Building the Kantorovich potential of four dipoles on 13 sites of a Lieb lattice

A finite lattice model has four dipoles, at most one per site. The sites are A (1,0), B (2,0), C (3,0), D (1,1), E (3,1), F (0,2), G (1,2), H (2,2), J (3,2), K (4,2), L (1,3), M (3,3), P (3,4):

    A B C
    D   E
  F G H J K
    L   M
        P

The dipolar pair energy 400/r³ is rounded to w = 400, 141, 50, 36, 18, 15, 13, 9, 6, 6, 4 at squared distances r² = 1, 2, 4, 5, 8, 9, 10, 13, 16, 17, 20. The mean occupations are ρ = A 0.2, B 0.1, C 0.1, D 0.3, E 0.1, F 0.7, G 0.5, H 0.3, J 0.2, K 0.1, L 0.7, M 0.3, P 0.4. A plan is a mixture of configurations (lists of occupied sites) with these means, and V is the least mean repulsion of any plan. No quantum state with these occupations has less.

The pair energies are
    B   C   D   E   F   G   H   J   K   L   M   P
A 400  50 400  36  36  50  36  18   9  15   9   4
B     400 141 141  18  36  50  36  18  13  13   6
C          36 400   9  18  36  50  36   9  15   6
D              50 141 400 141  36  13  50  18   9
E                  13  36 141 400 141  18  50  15
F                     400  50  15   6 141  13   9
G                         400  50  15 400  36  18
H                             400  50 141 141  36
J                                 400  36 400  50
K                                      13 141  36
L                                          50  36
M                                             400

Given any potential u on the sites, call a configuration's repulsion minus its sum of u its net energy. If c is the lowest of the 715 net energies, averaging gives V ≥ c + Σ u_i ρ_i. Start from the Hartree potential Σ_{j≠i} w_ij ρ_j, rounded: u = A 249, B 246, C 154, D 496, E 273, F 378, G 849, H 548, J 424, K 198, L 401, M 374, P 191. The lowest is AEGM, with c = 217 − 249 − 273 − 849 − 374 = −1528, so V ≥ −1528 + 1693.3 = 165.3.

If every lowest configuration has at most k dipoles in a set S, but ρ(S) > k, raising u on S by δ gains δ(ρ(S) − k), until a fuller configuration ties. Each step scans many sets for an S with a large gain. It lists the configurations that are lowest, then one that ties with them soonest and its present net energy.
1. S = FGHL has ρ = 2.2 but gets 1 from AEGM. AGJL has 2 there, at 569 − 249 − 849 − 424 − 401 = −1354, so δ = 174. Now u = (249, 246, 154, 496, 273, 552, 1023, 722, 424, 198, 575, 374, 191), c = −1702, V ≥ 374.1.
2. S = CFGKLP has ρ = 2.5 but gets at most 2 from AEGM, AGJL. FGJP has 3 there, at 542 − 552 − 1023 − 424 − 191 = −1648, so δ = 54. Now u = (249, 246, 208, 496, 273, 606, 1077, 722, 424, 252, 629, 374, 245), c = −1810, V ≥ 401.1.
3. S = CDELMP has ρ = 1.9 but gets 1 from AGJL, FGJP. FHLM has 2 there, at 536 − 606 − 722 − 629 − 374 = −1795, so δ = 15. Now u = (249, 246, 223, 511, 288, 606, 1077, 722, 424, 252, 644, 389, 260), c = −1825, V ≥ 414.6.
4. S = ABCDEFGKLP has ρ = 3.2 but gets at most 3 from AGJL, FGJP, FHLM. EGLP has 4 there, at 523 − 288 − 1077 − 644 − 260 = −1746, so δ = 79. Now u = (328, 325, 302, 590, 367, 685, 1156, 722, 424, 331, 723, 389, 339), c = −2062, V ≥ 430.4.
5. S = ABCDEFJKLMP has ρ = 3.2 but gets 3 from AGJL, EGLP, FGJP. DFJL has 4 there, at 419 − 590 − 685 − 424 − 723 = −2003, so δ = 59. Now u = (387, 384, 361, 649, 426, 744, 1156, 722, 483, 390, 782, 448, 398), c = −2239, V ≥ 442.2.
6. S = ABCDFGKLMP has ρ = 3.4 but gets 3 from AGJL, DFJL, EGLP, FGJP. BGLM has 4 there, at 548 − 384 − 1156 − 782 − 448 = −2222, so δ = 17. Now u = (404, 401, 378, 666, 426, 761, 1173, 722, 483, 407, 799, 465, 415), c = −2290, V ≥ 449.
7. S = ADHMP has ρ = 1.5 but gets 1 from AGJL, BGLM, DFJL, EGLP, FGJP. AGJP has 2 there, at 190 − 404 − 1173 − 483 − 415 = −2285, so δ = 5. Now u = (409, 401, 378, 671, 426, 761, 1173, 727, 483, 407, 799, 470, 420), c = −2295, V ≥ 451.5.
8. S = AEFM has ρ = 1.3 but gets 1 from AGJL, AGJP, BGLM, DFJL, EGLP, FGJP. AGLM has 2 there, at 560 − 409 − 1173 − 799 − 470 = −2291, so δ = 4. Now u = (413, 401, 378, 671, 430, 765, 1173, 727, 483, 407, 799, 474, 420), c = −2299, V ≥ 452.7.
9. S = ABCDFGKLP has ρ = 3.1 but gets 3 from AGJL, AGJP, AGLM, BGLM, CFGM, DFJL, EGLP, FGJP. AGKL has 4 there, at 502 − 413 − 1173 − 407 − 799 = −2290, so δ = 9. Now u = (422, 410, 387, 680, 430, 774, 1182, 727, 483, 416, 808, 474, 429), c = −2326, V ≥ 453.6.
10. S = ABDEFHKMP has ρ = 2.5 but gets at most 2 from AGJL, AGJP, AGKL, AGLM, BGLM, CFGM, DFJL, EGLP, FGJP. DFHL has 3 there, at 664 − 680 − 774 − 727 − 808 = −2325, so δ = 1. Now u = (423, 411, 387, 681, 431, 775, 1182, 728, 483, 417, 808, 475, 430), c = −2328, V ≥ 454.1.
11. S = DKMP has ρ = 1.1 but gets 1 from AGJP, AGKL, AGLM, BGLM, CFGM, DFHL, DFJL, EGLP, FGJP, FHLP. DFLM has 2 there, at 413 − 681 − 775 − 808 − 475 = −2326, so δ = 2. Now u = (423, 411, 387, 683, 431, 775, 1182, 728, 483, 419, 808, 477, 432), c = −2330, V ≥ 454.3.
12. S = ABEF has ρ = 1.1 but gets 1 from AGJP, AGKL, AGLM, BGLM, CFGM, DFHL, DFJL, DFLM, EGLP, FGJP, FHLP. BFGM has 2 there, at 516 − 411 − 775 − 1182 − 477 = −2329, so δ = 1. Now u = (424, 412, 387, 683, 432, 776, 1182, 728, 483, 419, 808, 477, 432), c = −2331, V ≥ 454.4.

The lowest configurations can now be mixed into ρ, and such a plan attains the bound:
probability | configuration | repulsion | sum of u
0.2 | FHLP | 50 + 141 + 9 + 141 + 36 + 36 = 413 | 2744
0.1 | AGJP | 50 + 18 + 4 + 50 + 18 + 50 = 190 | 2521
0.1 | AGKL | 50 + 9 + 15 + 15 + 400 + 13 = 502 | 2833
0.1 | BGLM | 36 + 13 + 13 + 400 + 36 + 50 = 548 | 2879
0.1 | CFGM | 9 + 18 + 15 + 400 + 13 + 36 = 491 | 2822
0.1 | DFHL | 141 + 141 + 50 + 50 + 141 + 141 = 664 | 2995
0.1 | DFJL | 141 + 36 + 50 + 15 + 141 + 36 = 419 | 2750
0.1 | DFLM | 141 + 50 + 18 + 141 + 13 + 50 = 413 | 2744
0.1 | EFGP | 13 + 36 + 15 + 400 + 9 + 18 = 491 | 2822
Hence V = 0.2·413 + 0.1·190 + 0.1·502 + 0.1·548 + 0.1·491 + 0.1·664 + 0.1·419 + 0.1·413 + 0.1·491 = 454.4, which is 392.08 below the mean field, Σ_{i<j} w_ij ρ_i ρ_j = 846.48. Relative to that 392.08, the gap was 74% initially, 10% after step 3, 1.4% after step 6, 0.20% after step 9 and 0.026% after step 11.

Since c doesn't depend on ρ, the same u is a tangent bound for every other density:
charge moved | tangent bound | exact | an optimal plan
0.1 from E to D | 454.4 + 0.1·251 = 479.5 | 480.1 | 0.2 DFHL + 0.2 DFLM + 0.1 AGJP + 0.1 AGKL + 0.1 BGLP + 0.1 CFGM + 0.1 FGJP + 0.1 FHLP
0.2 from G to E | 454.4 − 0.2·750 = 304.4 | 324.4 | 0.2 AEGP + 0.2 DFLM + 0.1 BGJP + 0.1 CFHL + 0.1 DFJL + 0.1 EFLM + 0.1 FHKL + 0.1 FHLP
0.4 from L to H | 454.4 − 0.4·80 = 422.4 | 482.4 | 0.2 DFHM + 0.1 AGHP + 0.1 AGJP + 0.1 BFHL + 0.1 CGHP + 0.1 DFHL + 0.1 EFGM + 0.1 FGJP + 0.1 FHKL
0.5 from G to H | 454.4 − 0.5·454 = 227.4 | 340.6 | 0.2 AFHM + 0.2 DJLP + 0.1 BFHM + 0.1 CFHL + 0.1 DHLP + 0.1 EFHL + 0.1 FHKL + 0.1 FHLP